Ground-state energy of a 6:1 mixture of parallel dipoles with Z = 1 and 5 in 2 dimensions

Classical parallel dipoles of the species P and Q, with moments Z = 1 and 5, fill a plane in the proportions 6:1. The pair energy is Z_i Z_j/r³. The dipoles are normal to the plane, and there is one per unit area on average. Bound E₀, the infimum of the energy per formula unit P₆Q over all periodic arrangements, with any cell.

Bounds are rounded outwards (lower ones down, upper ones up). Gaps and other differences come from the printed bounds.

Write 1/r³ = (2/√π) ∫ √τ exp(−τr²) dτ. Each Gaussian is nonnegative and so is its transform, so it contributes at least the larger of 0 and ½[(121/7)π/τ − 31], from the mean density and ΣZ² = 31. They cross at τ = (121/217)π. Integrating gives Onsager's smearing bound, E₀ ≥ (4π/3) × 31 × (121/217)^(3/2) ≥ 54.0.

A crystal with the energy ε per particle at density 1 has ερ^(3/2) at density ρ. Coexisting crystals at equal pressure then have the mean energy ⟨ε^(2/5)⟩^(5/2), so the table gives ε^(2/5). It has the pure crystals and the best compounds tried (overall or for this composition), whose free parameters are tuned within a range.
formula | structure type | if unmixed | change | value, at most
P | triangular | – | – | 1.816362
Q | triangular | – | – | 6.582311
PQ | checkerboard | 4.199337 | −0.036 | 4.162964
PQ | alternating rows (b/a = 1.3) | 4.199337 | −0.023 | 4.176473
PQ₂ | double rows (b/a = 3.77) | 4.993661 | −0.025 | 4.969027
P₂Q | double rows (b/a = 2.58) | 3.405012 | −0.042 | 3.363086
P₂Q | centred honeycomb | 3.405012 | −0.034 | 3.371205
P₄Q | squares in squares | 2.769552 | −0.034 | 2.735275
P₆Q | triangles in triangles | 2.497212 | 0.028 | 2.525249
The lowest combination with the right composition is 2 P + P₄Q, with E ≤ 67.304. Here P₄Q is p4mm with a = 2.352, Q at (0, 0), P at (0.219, 1/2).

More generally, replace each pair energy by a smooth h_ij(r) that is no larger. If the matrix of Fourier transforms ĥ_ij(k) is positive semidefinite, the sum of h over all pairs and self-pairs is a sum of squares over k, so keeping k = 0 alone gives E₀ ≥ [Σ n_i n_j ĥ_ij(0)/7 − Σ n_i h_ii(0)]/2, where n = 6, 1. A semidefinite program takes h_ij as a Gaussian-smoothed pair energy plus a polynomial in r² times a Gaussian, and interval arithmetic verifies it. Its dual is the relaxed optimum, a set of neighbour shells (uncertified, and counted only above 0.02 neighbours) that no crystal need have. The table has the nearest shell of each kind of pair. Gaps are relative to the size of the upper bound.
method | P around P | Q around P | Q around Q | lower bound | gap | seconds (per Gaussian width)
Gaussians | – | – | – | 54.0 | 20% | –
degree 3 | 4.25 at 0.96 | 2.37 at 1.40 | – | 66.26 | 1.6% | 0.5
degree 7 | 4.29 at 0.96 | 1.4 at 1.29 | 10.5 at 2.82 | 66.834 | 0.70% | 0.8
degree 15 | 4.27 at 0.96 | 1.37 at 1.29 | 3.36 at 2.69 | 66.859 | 0.66% | 1.9
degree 25 | 4.27 at 0.96 | 1.37 at 1.29 | 3 at 2.64 | 66.862 | 0.66% | 5.0
So 66.862 ≤ E₀ ≤ 67.304. For comparison, P has 6 P around P at 0.92; P₄Q has 2 P around P at 0.93, 2 Q around P at 1.28 and 4 Q around Q at 2.35.

Do the species mix? For one species with Z = 1 at density 1, the same method proves an energy ε of at least 4.4463725 per particle. By scaling, a fully separated state, whatever its crystals, has E ≥ 7[Σ n (Z²ε)^(2/5)/7]^(5/2) ≥ 68.982, and the pure crystals above give E ≤ 68.983. The combination above is lower, so mixing saves between 1.678 and 2.121 per formula unit.